The quadrupole moment Θ_zz of triplet LiAs from density matrices under an energy cap

LiAs has a bond of 2.42 Å, with z pointing from Li to As. Ĥ is the Coulomb Hamiltonian of 6 electrons (30 more are frozen) in 9 orbitals: 8σ² 9σ² 4π² of Hartree–Fock (ROHF) in cc-pVTZ, and the 5 virtual combinations with the largest summed exchange integrals with them. Its rounded integrals define a finite-basis problem, not the continuum one. Energies are in mEh, with totals counted from E(ROHF) = −2241.690 Eh. The spin-averaged Fock levels are 8σ −635 (85% on As), 9σ −260 (89% on As), 4π −102 (94% on As), 10σ 805, 5π 834 and 2δ 888. Percentages are uncertified weights of orbitals on atoms and, below, of vectors in excitations i → a of the ROHF determinant (only the largest are listed).

ψ is the lowest of 852 ³A₂ states (in C₂v), and A is the quadrupole moment Θ_zz, ½Σq(3z² − r²) over all charges q, about the centre of nuclear charge (in ea₀²). Operators are projected on these states. Enclose ⟨A⟩ in ψ by semidefinite programs over the 498 elements of the spin-averaged one- and two-electron density matrices, given the electron number N, the spin S and an upper bound U on the energy. Only the mean of S² is imposed, which is weaker than working in the state of largest S_z. Bounds are rounded outwards. Widths are taken from the printed bounds; other table entries, intermediate steps and diagnostics use unrounded values.

The one-electron matrix of A has the rounded eigenvalues −4.1, −3.17, −0.87 (×2), 1.24 (×2), 1.42, 1.46 (×2), and the nuclei and frozen electrons add 18.23. Filling the unrounded ones from either end with 4 up spins and 2 down spins gives A₋ = 1.9 ≤ A ≤ A₊ = 26.8. Shell by shell, ROHF gives 18.233 (nuclei and frozen electrons) − 2×0.250 (8σ) − 2×3.900 (9σ) + 2×1.383 (4π) ≈ 12.70. Every state has ⟨O†O⟩ ≥ 0 for O ~ aa (D), a†a† (Q) and a†a (G), and ⟨O†O + OO†⟩ ≥ 0 for aaa (T1) and a†aa (T2). For O ~ a†a that keep its spin and spatial symmetry, the eigenstate ψ also obeys 8 Brillouin equations ⟨[Ĥ, O]⟩ = 0 (B) and, being the lowest, stability, ⟨[O†, [Ĥ, O]]⟩ ≥ 0 (St). So ⟨A⟩ lies between the extremes of A over all density matrices that pass these tests and have ⟨Ĥ⟩ ≤ U; no gap is needed. With U = −49.81, from full CI, verified dual solutions give these intervals, whose widths are in units of 0.107, the distance from ROHF's 12.700 to the uncertified true 12.807:
conditions | largest block | seconds | energy ≥ | ⟨A⟩ | width
D and occupations ≤ 2 | 17 | 0.57 | −876 | [6.0, 26.9] | 200
DQ | 17 | 0.74 | −318 | [10.0, 22.9] | 120
DQG | 25 | 1.8 | −78 | [11.9, 18.1] | 58
DQG + B | 25 | 1.7 | −78 | [12.6, 18.0] | 50
DQG + T1 + T2 | 196 | 61 | −58.5 | [12.3, 15.2] | 27
DQG + T1 + T2 + B | 196 | 63 | −58.5 | [12.7, 15.2] | 23

B removes 13% of the DQG width. It cannot raise the energy bound, since the relaxed set is closed under orbital rotations. T1 and T2 take the distance from that bound to U from 28.19 to 8.69, for which a square-root law predicts a width of 6.2×√(8.69/28.19) ≈ 3.4; it is 2.9. Keeping occupations between 0 and 2, DQG + B gives [12.4, 19.4] without D, [12.6, 19.0] without Q and [11.8, 22.0] without G.

On states of this N and S, with the squares O†O sorted by O's spin, the DQG certificates read, with rounded multipliers, A − 11.9 ⪰ 0.0211(U − Ĥ) + squares, whose mean in ψ includes 49% from singlet G, 21% from singlet D and 16% from triplet G; and 18.1 − A ⪰ 0.0692(U − Ĥ) + squares, whose mean in ψ includes 62% from singlet G, 17% from singlet D and 10% from triplet G. DQG's extreme one-electron density matrices (uncertified) differ most in:
element | of A | at the minimum | in ψ | at the maximum
9σ | −3.9 | 1.972 | 1.980 | 1.020
4π (one orbital) | 1.38 | 1.002 | 0.998 | 1.472
8σ–10σ | 2.27 | −0.177 | 0.009 | 0.053
4π–5π | 0.42 | −0.025 | −0.001 | 0.007
The minimum has |⟨[Ĥ, O]⟩| = 440 for the rotation of 8σ into 10σ, and a violated doublet T2 condition, led by a†(8σ) a(4π) a(9σ). The maximum has |⟨[Ĥ, O]⟩| = 130 for the rotation of 8σ into 10σ, and a violated doublet T2 condition, led by a†(8σ) a(9σ) a(8σ).

Looser caps give these intervals, beside the extremes over genuine states under the same cap:
cap U | all ³A₂ states (uncertified) | DQG | DQG + B | DQG + B + St
none | – | [1.9, 26.8] | [5.1, 26.4] | [7.5, 25.4]
0 (ROHF) | [11.4, 14.1] | [11.1, 19.4] | [12.4, 18.9] | [12.4, 18.9]
−48.7 (CISD) | [12.60, 13.01] | [11.9, 18.2] | [12.6, 18.0] | [12.6, 18.0]
−49.81 (full CI) | [12.787, 12.827] | [11.9, 18.1] | [12.6, 18.0] | [12.6, 18.0]

With no cap, B and St leave 72% of DQG's interval, and B alone 86%.